Second-order bounds on the quadrupole moment Θ_xx of H₂CTi⁺

H₂CTi⁺ is planar (yz), with C–Ti in that order along the twofold axis z. It has C–H = 1.11 Å, C–Ti = 1.83 Å and ∠HCTi = 123°. Ĥ is the Coulomb Hamiltonian of 9 electrons (20 more are frozen) in 9 orbitals: 7a₁² 3b₂² 8a₁² 3b₁² 1a₂¹ of Hartree–Fock (ROHF) in def2-TZVP, and the lowest 4 of the 7 virtual combinations closest to the MINAO space. Its rounded integrals define a finite-basis problem, not the continuum one. Energies are in Eh, with totals counted from E(ROHF) = −887.102 Eh. The spin-averaged Fock levels are 7a₁ −1.020 (59% on C), 3b₂ −0.718 (59% on C), 8a₁ −0.605 (65% on C), 3b₁ −0.485 (51% on Ti), 1a₂ −0.305 (100% on Ti), 9a₁ −0.177 (98% on Ti), 4b₂ −0.036 (95% on Ti), 10a₁ −0.026 and 4b₁ −0.026. Percentages are uncertified weights of orbitals on sets of like atoms and, below, of vectors in excitations i → a of the ROHF determinant (only the largest are listed).

ψ is the lowest of 2196 ²A₂ states (in C₂v), and A is the quadrupole moment Θ_xx, ½Σq(3x² − r²) over all charges q, about the centre of nuclear charge (in ea₀²). Operators are projected on these states. Enclose ⟨A⟩ in ψ with a width quadratic in the error of the trial states φ: configuration interaction truncated by excitation rank. A sharp floor under the second level may be used. Bounds are rounded outwards. Widths are taken from the printed bounds; other table entries, intermediate steps and diagnostics use unrounded values.

As exceptions, shares of the width and ratios quoted in the text come from the printed numbers. The bound s on the sine of φ's angle to ψ is rounded up.

The one-electron matrix of A has the rounded eigenvalues −2.27, −0.39, 0.12, 1.16, 1.5, 1.53, 2.1, 5.87, 6.47, and the nuclei and frozen electrons add −30.04. Filling the unrounded ones from either end with 5 up spins and 4 down spins gives A₋ = −31.4 ≤ A ≤ A₊ = 3.5. The second ²A₂ level (76% 3b₁ 1a₂ → 4b₂ 10a₁), rounded down, is β = 0.000. A verified Cholesky factorization of Ĥ − β plus a rank-one term proves that only ψ lies below it (this step needs the whole matrix, and is not timed below). Let E and a be the means in φ, r = (Ĥ − E)φ, σ = ‖r‖ and f = (A − a)φ. By Temple and Eckart, the sine of φ's angle to ψ is at most s = σ/√(σ² + (β − E)²).

For x ⊥ φ, subtracting [Ĥ, |x⟩⟨φ| − |φ⟩⟨x|] from A leaves ⟨A⟩ unchanged since ψ is an eigenstate (the hypervirial theorem). In φ, the mean becomes a′ = a − 2⟨r, x⟩ and the spread ρ = ‖f − Kx‖, where K is Ĥ − E projected off φ. Splitting ψ along and across φ then puts ⟨A⟩ between a′ ∓ 2sρ + s²(A∓ − a′ ∓ 2σ‖x‖), and solving Kx ≈ f removes the term linear in s.

CISDTQ has E = −0.0578 and σ = 0.003173, so s = 0.003173/√(0.003173² + 0.0578²) ≈ 0.055. It has a = −3.753, ‖f‖ = 2.285 and ⟨r, f⟩ = −2.91×10⁻⁵. On f, K has mean 0.39799 and root mean square 0.46094, so the best multiple is x = (0.39799/0.46094²) f = 1.87 f, with ρ = 2.285×√(1 − (0.39799/0.46094)²) ≈ 1.15. With x minimizing ρ among m vectors f, Kf, …:
m | ms | ρ | ‖x‖ | a′ | 2sρ | lower | upper
0 | – | 2.29 | 0 | −3.753 | 0.250 | −4.09 | −3.48
1 | 18 | 1.15 | 4.28 | −3.753 | 0.126 | −3.97 | −3.60
2 | 37 | 0.815 | 5.79 | −3.753 | 0.0892 | −3.93 | −3.64
4 | 63 | 0.576 | 7.34 | −3.753 | 0.0631 | −3.90 | −3.66
8 | 96 | 0.390 | 9.00 | −3.753 | 0.0428 | −3.88 | −3.68
16 | 150 | 0.120 | 12.5 | −3.753 | 0.0132 | −3.85 | −3.71
32 | 250 | 0.00399 | 13.2 | −3.753 | 0.000437 | −3.84 | −3.73

At m = 32 the bounds are −3.753 − 0.000437 − 0.00300×(27.65 + 0.084) and −3.753 + 0.000437 + 0.00300×(7.25 + 0.084). The two terms in ρ are then 0.79% of the width, against 82% at m = 0. The last x is 44% 3b₁ 1a₂ → 4b₂ 10a₁, 13% 3b₁² 1a₂ → 4b₂ 10a₁ 4b₁ and 12% 3b₂ → 4b₂, and its largest contributions to a′ − a are 0.00014 (8a₁² 3b₁² 1a₂ → 9a₁² 4b₂ 10a₁ 4b₁), 5.5×10⁻⁵ (7a₁ 8a₁ 3b₁² 1a₂ → 9a₁² 4b₂ 10a₁ 4b₁) and −4.4×10⁻⁵ (3b₂² 8a₁ 3b₁² → 4b₂² 10a₁ 4b₁²).

Diagonalization gives −3.75299, from which these errors are counted. Trial states that give no bound, or are all but exact, are left out. Each row uses the first m within 15% of its best width, and the last column divides its width by 0.247, the distance from ROHF's −4.000 to the uncertified true −3.753 (A₋ or A₊ marks a bound no better than that):
φ | dimension | σ | s | error of a | of the last a′ | width at m = 0 | m used | lower | upper | relative width
CIS | 13 | 0.167 | 1.00 | −0.19 | −0.47 | 35 | 0 | A₋ | A₊ | 140
CISD | 119 | 0.0329 | 0.507 | −0.12 | −0.044 | 15 | 4 | −12 | −1 | 45
CISDT | 535 | 0.0124 | 0.211 | 0.00093 | 6.7×10⁻⁵ | 3.6 | 16 | −5.1 | −3.3 | 7.3
CISDTQ | 1289 | 0.00317 | 0.0548 | −0.00015 | 9.9×10⁻⁶ | 0.61 | 32 | −3.84 | −3.73 | 0.45
CISDTQ5 | 1913 | 0.000250 | 0.00433 | 2.8×10⁻⁷ | <10⁻⁸ | 0.041 | 32 | −3.75354 | −3.75282 | 0.0029

For CIS the commutator gains less than 15%. From CISD to CISDTQ5, s falls 120-fold, the plain width 370-fold and the corrected one 15000-fold. The ROHF value, −4.000444, is first excluded by CISDTQ, and CISDTQ5 proves that correlation in this space raises ⟨A⟩ by 0.24690 to 0.24763 ea₀². ⟨A⟩ is negative, as CISD is the first to prove. Of the uncertified shift, 0.247, changes of occupation (chiefly 3b₁ −0.243, 1a₂ −0.035, 4b₂ +0.041, 10a₁ +0.036 and 4b₁ +0.208) supply 0.307. The other −0.060 is off-diagonal, A_pq times the density matrix, with its largest terms from 3b₂–4b₂ (2×1.18×(−0.0324) ≈ −0.076), 9a₁–10a₁ (2×2.15×0.00837 ≈ 0.036) and 8a₁–10a₁ (2×0.452×(−0.0307) ≈ −0.028).

Changing C–Ti from 1.83 Å, with new orbitals, CISDTQ5 gives:
C–Ti | ROHF | range | s | m | ρ | a′ | lower | upper
1.60 Å | −3.42 | [−27.8, 4.3] | 0.0033 | 32 | 0.00027 | −3.49056 | −3.49083 | −3.49047
2.00 Å | −4.45 | [−34, 3.4] | 0.0064 | 32 | 0.0068 | −3.9930 | −3.9944 | −3.9926
2.20 Å | −4.96 | [−37.4, 3.7] | 0.018 | 32 | 0.0070 | −4.604 | −4.614 | −4.601

So ⟨A⟩ falls at each step from 1.60 Å to 2.20 Å.